Building the Kantorovich potential of three atoms on 8 sites of a kagome lattice

A finite lattice model has three atoms, at most one per site. Along two unit vectors at 60°, the sites are A (4,0), B (1,1), C (2,1), D (3,1), E (4,1), F (0,2), G (2,2), H (2,3):

        A
   B C D E
  F   G
       H

The soft-core pair energy 100/(1 + r⁶/64) is rounded to w = 98, 70, 50, 16, 8, 4, 3 at squared distances r² = 1, 3, 4, 7, 9, 12, 13. The mean occupations are ρ = A 0.9, B 0.8, C 0.3, D 0.2, E 0.2, F 0.3, G 0.2, H 0.1. A plan is a mixture of configurations (lists of occupied sites) with these means, and V is the least mean repulsion of any plan. No quantum state with these occupations has less.

The pair energies are
   B  C  D  E  F  G  H
A 16 70 98 98  4 50 16
B    98 50  8 98 70 16
C       98 50 70 98 50
D          98 16 98 70
E              3 70 50
F                50 16
G                   98

Given any potential u on the sites, call a configuration's repulsion minus its sum of u its net energy. If c is the lowest of the 56 net energies, averaging gives V ≥ c + Σ u_i ρ_i. Start from the potential of ρ less the one unit of charge nearest the site (its own first), rounded: u = A 76, B 81, C 148, D 130, E 71, F 50, G 116, H 32. The lowest is CEF, with c = 123 − 148 − 71 − 50 = −146, so V ≥ −146 + 259.2 = 113.2.

If every lowest configuration has at most k atoms in a set S, but ρ(S) > k, raising u on S by δ gains δ(ρ(S) − k), until a fuller configuration ties. Each step scans many sets for an S with a large gain. It lists the configurations that are lowest, then one that ties with them soonest and its present net energy.
1. S = ABEF has ρ = 2.2 but gets 2 from CEF. ABE has 3 there, at 122 − 76 − 81 − 71 = −106, so δ = 40. Now u = (116, 121, 148, 130, 111, 90, 116, 32), c = −226, V ≥ 121.2.
2. S = ABCDFG has ρ = 2.7 but gets 2 from ABE, CEF. ADF has 3 there, at 118 − 116 − 130 − 90 = −218, so δ = 8. Now u = (124, 129, 156, 138, 111, 98, 124, 32), c = −242, V ≥ 126.8.
3. S = ABCD has ρ = 2.2 but gets at most 2 from ABE, ADF, AFG, CEF. ABD has 3 there, at 164 − 124 − 129 − 138 = −227, so δ = 15. Now u = (139, 144, 171, 153, 111, 98, 124, 32), c = −272, V ≥ 129.8.
4. S = BFH has ρ = 1.2 but gets 1 from ABD, ABE, ADF. ABH has 2 there, at 48 − 139 − 144 − 32 = −267, so δ = 5. Now u = (139, 149, 171, 153, 111, 103, 124, 37), c = −277, V ≥ 130.8.
5. S = BCF has ρ = 1.4 but gets 1 from ABD, ABE, ABH, ADF. ABC has 2 there, at 184 − 139 − 149 − 171 = −275, so δ = 2. Now u = (139, 151, 173, 153, 111, 105, 124, 37), c = −279, V ≥ 131.6.
6. S = BFG has ρ = 1.3 but gets 1 from ABC, ABD, ABE, ABH, ADF, BCE. ABG has 2 there, at 136 − 139 − 151 − 124 = −278, so δ = 1. Now u = (139, 152, 173, 153, 111, 106, 125, 37), c = −280, V ≥ 131.9.
7. S = BF has ρ = 1.1 but gets 1 from ABC, ABD, ABE, ABG, ABH, ADF, BCE. ABF has 2 there, at 118 − 139 − 152 − 106 = −279, so δ = 1. Now u = (139, 153, 173, 153, 111, 107, 125, 37), c = −281, V ≥ 132.

The lowest configurations can now be mixed into ρ, and such a plan attains the bound:
probability | configuration | repulsion | sum of u
0.2 | ABC | 16 + 70 + 98 = 184 | 465
0.2 | ABG | 16 + 50 + 70 = 136 | 417
0.2 | ADF | 98 + 4 + 16 = 118 | 399
0.1 | ABE | 16 + 98 + 8 = 122 | 403
0.1 | ABF | 16 + 4 + 98 = 118 | 399
0.1 | ABH | 16 + 16 + 16 = 48 | 329
0.1 | BCE | 98 + 8 + 50 = 156 | 437
Hence V = 0.2·184 + 0.2·136 + 0.2·118 + 0.1·122 + 0.1·118 + 0.1·48 + 0.1·156 = 132, which is 56.2 below the mean field, Σ_{i<j} w_ij ρ_i ρ_j = 188.2. Relative to that 56.2, the gap was 33% initially, 9.3% after step 2, 2.1% after step 4 and 0.18% after step 6.

Other starting points would have given:
trial potential | u, rounded | lowest | V ≥ | gap
zero | 0, 0, 0, 0, 0, 0, 0, 0 | AFH | 36 | 171%
the Hartree potential Σ_{j≠i} w_ij ρ_j | 86, 100, 217, 209, 149, 118, 189, 91 | CEF | 15.4 | 207%
the Fermi–Amaldi potential, 2/3 of Σ_{j≠i} w_ij ρ_j | 57, 67, 144, 139, 99, 79, 126, 60 | DEF | 50.6 | 145%